Temple and Schur bounds for Ni₃Cu as a three-armed star

Site 1 is Cu²⁺ (s = 1/2); sites 2, 3, 4 are Ni²⁺ (s = 1). H = Σ J Sᵢ·Sⱼ over 3 bonds (model values, cm⁻¹):
J = 44 on 1–2
J = 40 on 1–4
J = 36 on 1–3
Bound E(S), the lowest energy of total spin S, and find the ground state's spin.

Bounds are rounded outwards (lower ones down, upper ones up), and the squared elements w and the terms of Schur's sum are rounded up. Errors and differences come from the printed numbers.

With S(…) summing spins, H is H₀ = 40 S₁·S(2,3,4) plus V = 4 S₁·S₂ − 4 S₁·S₃. If S(2,4) and S(2,3,4) have spins a and b, H₀ has Kambe's levels ε = −20 b(b+1) + 20 S(S+1) − 15. Piece by piece,
  4 S₁·S₂ ≥ −4×(1/2)×(1 + 1) = −4
  −4 S₁·S₃ ≥ −4×(1/2)×1 = −2
So V ≥ −4 − 2 = −6.

By Weyl, a sector's nth level is at least its nth ε − 6; ρ is this bound for n = 2. Its first Kambe state has ⟨H⟩ = η ≥ E, where each bond of V adds J × projection factors × the dot product of the groups it joins. V's squared elements w to other states follow from 6j symbols, and only nonzero ones are listed. Temple gives E ≥ η − Σw/(ρ − η) if η < ρ. The Schur complement gives E ≥ L if L < ρ and Σ w/(ε − 6 − L) ≤ η − L.

S = 5/2, 3 multiplets: (a, b) = (2, 3) at ε = −80, (1, 2) at 40, (2, 2) at 40.
  η = −80 + 4×(1/3)×(−2) − 4×(1/3)×(−2) = −80, and ρ = 34.
  To (1, 2) at 40: w = 4²×7/24 < 4.6667
  To (2, 2) at 40: w = (4 + 2×4)²×7/72 = 14
  Temple: E ≥ −80 − 18.6667/114 ≥ −80.1638.
  Schur: L = −80.1636 works, as 4.6667/114.1636 + 14/114.1636 ≤ 0.04088 + 0.12264 = 0.16352 ≤ 0.1636.

S = 3/2, 5 multiplets: (a, b) = (1, 2) at ε = −60, (2, 2) at −60, (0, 1) at 20, (1, 1) at 20, …
  η = −60 + 4×(1/4)×(−3/2) − 4×(1/2)×(−3/2) = −58.5. The lowest ε is degenerate, so Weyl's E ≥ −66 stands.

Diagonalization certifies −80.1554 ≤ E(5/2) ≤ −80.1553. Errors from that upper end, relative to η − E ≈ −80 + 80.1553 = 0.1553, with Schur and Ritz keeping the lowest Kambe states exactly:
  Weyl: ≥ −86 (3763%)
  Temple: ≥ −80.1638 (5.5%)
  1 state: ≥ −80.1636 (5.3%), ≤ −80 (100%)
With the true second level, about 38.92, in place of ρ, Temple's formula would give −80 − 18.6667/118.92 ≈ −80.1570, an error of 1.1%.

For other spins Weyl gives E(1/2) ≥ −46 from (0, 1), E(7/2) ≥ 54 from (2, 3). So S = 5/2 is lowest, by between −66 + 80.1553 = 14.1553 and −58.5 + 80.1554 = 21.6554 cm⁻¹.